Bazley's bounds for two electrons on a 3-sphere, with truncated Coulomb repulsion

Two electrons on the surface of a 3-sphere in ℝ⁴ have H = −½(∇₁² + ∇₂²) + V, with V = 2/(1 + r) along the chord r, for unit radius. E is the lowest level of symmetry ³D°, whose states are functions of r times (x₁y₂ − x₂y₁)(z₁ + z₂) + (x₁z₂ − x₂z₁)(y₁ + y₂).

Bounds are rounded outwards (lower ones down, upper ones up). Gaps come from the printed numbers.

Write the state as f(r) times the free state with orbital momenta 1 and 2. On f, H = 11/2 + K + V, and means ⟨…⟩ have the weight r⁴(4 − r²)^(5/2) on [0, 2]. Here Krᵏ = ¼k(k + 10) rᵏ − k(k + 3) rᵏ⁻², so Kr² = −10 + 6r² and Kr⁴ = −28r² + 14r⁴. ⟨Krᵏ⟩ = 0 and ⟨r⟩ = μ = (8192/2079)/π ≈ 1.254254 give ⟨r²⟩ = 5/3, ⟨r³⟩ = (24/13)μ, ⟨r⁴⟩ = 10/3, ⟨r⁵⟩ = (256/65)μ, ⟨r⁶⟩ = 15/2, ⟨r⁷⟩ = (2048/221)μ, ⟨r⁸⟩ = 55/3 and ⟨r⁹⟩ = (98304/4199)μ.

K has eigenfunctions f₀ = 1, f₁ = 1 − (3/5)r² and f₂ = 1 − (7/5)r² + (2/5)r⁴, at 0, 6 and 14, and ⟨f₁²⟩ = ⟨1 − (6/5)r² + (9/25)r⁴⟩ = 1 − 2 + 6/5 = 1/5 and ⟨f₂²⟩ = ⟨1 − (14/5)r² + (69/25)r⁴ − (28/25)r⁶ + (4/25)r⁸⟩ = 1 − 14/3 + 46/5 − 42/5 + 44/15 = 1/15. If P projects on the first n, Schwarz's inequality gives Bazley's V ≥ P(PV⁻¹P)⁻¹P. K plus this smaller operator is an n × n matrix with all other levels untouched, so its levels are lower bounds. V⁻¹ = (1 + r)/2 needs
⟨f₀|1 + r|f₀⟩ = ⟨1 + r⟩ = 1 + μ
⟨f₀|1 + r|f₁⟩ = ⟨1 + r − (3/5)r² − (3/5)r³⟩ = 1 + μ − 1 − (72/65)μ = −(7/65)μ
⟨f₁|1 + r|f₁⟩ = ⟨1 + r − (6/5)r² − (6/5)r³ + (9/25)r⁴ + (9/25)r⁵⟩ = 1/5 + (329/1625)μ
⟨f₀|1 + r|f₂⟩ = ⟨1 + r − (7/5)r² − (7/5)r³ + (2/5)r⁴ + (2/5)r⁵⟩ = −(3/325)μ
⟨f₁|1 + r|f₂⟩ = ⟨1 + r − 2r² − 2r³ + (31/25)r⁴ + (31/25)r⁵ − (6/25)r⁶ − (6/25)r⁷⟩ = −(903/27625)μ
⟨f₂|1 + r|f₂⟩ = ⟨1 + r − (14/5)r² − (14/5)r³ + (69/25)r⁴ + (69/25)r⁵ − (28/25)r⁶ − (28/25)r⁷ + (4/25)r⁸ + (4/25)r⁹⟩ = 1/15 + (2091/30875)μ.
Normalized, V⁻¹ ≈ [[1.127, −0.1510, −0.02242], [−0.1510, 1.135, −0.1775], [−0.02242, −0.1775, 1.137]], which is inverted before rounding.
n = 1 gives the level 2/(1 + μ) ≈ 0.887 < 6, so E − 11/2 ≥ 0.887.
For n = 2, inverting and adding K gives [[0.903, 0.120], [0.120, 6.897]], with lowest eigenvalue 3.9 − √(2.997² + 0.120²) ≈ 0.901 < 14, so E − 11/2 ≥ 0.900.
For n = 3, inverting and adding K gives [[0.905, 0.126, 0.038], [0.126, 6.921, 0.146], [0.038, 0.146, 14.903]], with lowest eigenvalue 0.902 < 24, so E − 11/2 ≥ 0.902.

Rayleigh–Ritz in the same functions gives upper bounds. Here are the bounds on E − 11/2, with gaps relative to V's shift of this level, about 0.902.
n | lower | upper | gap
1 | 0.887 | 0.906 | 2.1%
2 | 0.9009 | 0.9026 | 0.19%
4 | 0.902363 | 0.902449 | 0.0095%
8 | 0.9024439 | 0.9024462 | 0.00025%
16 | 0.902446137 | 0.902446174 | 4.1×10⁻⁶%
32 | 0.90244617312 | 0.90244617352 | 4.4×10⁻⁸%
Altogether 6.40244617312 ≤ E ≤ 6.40244617352.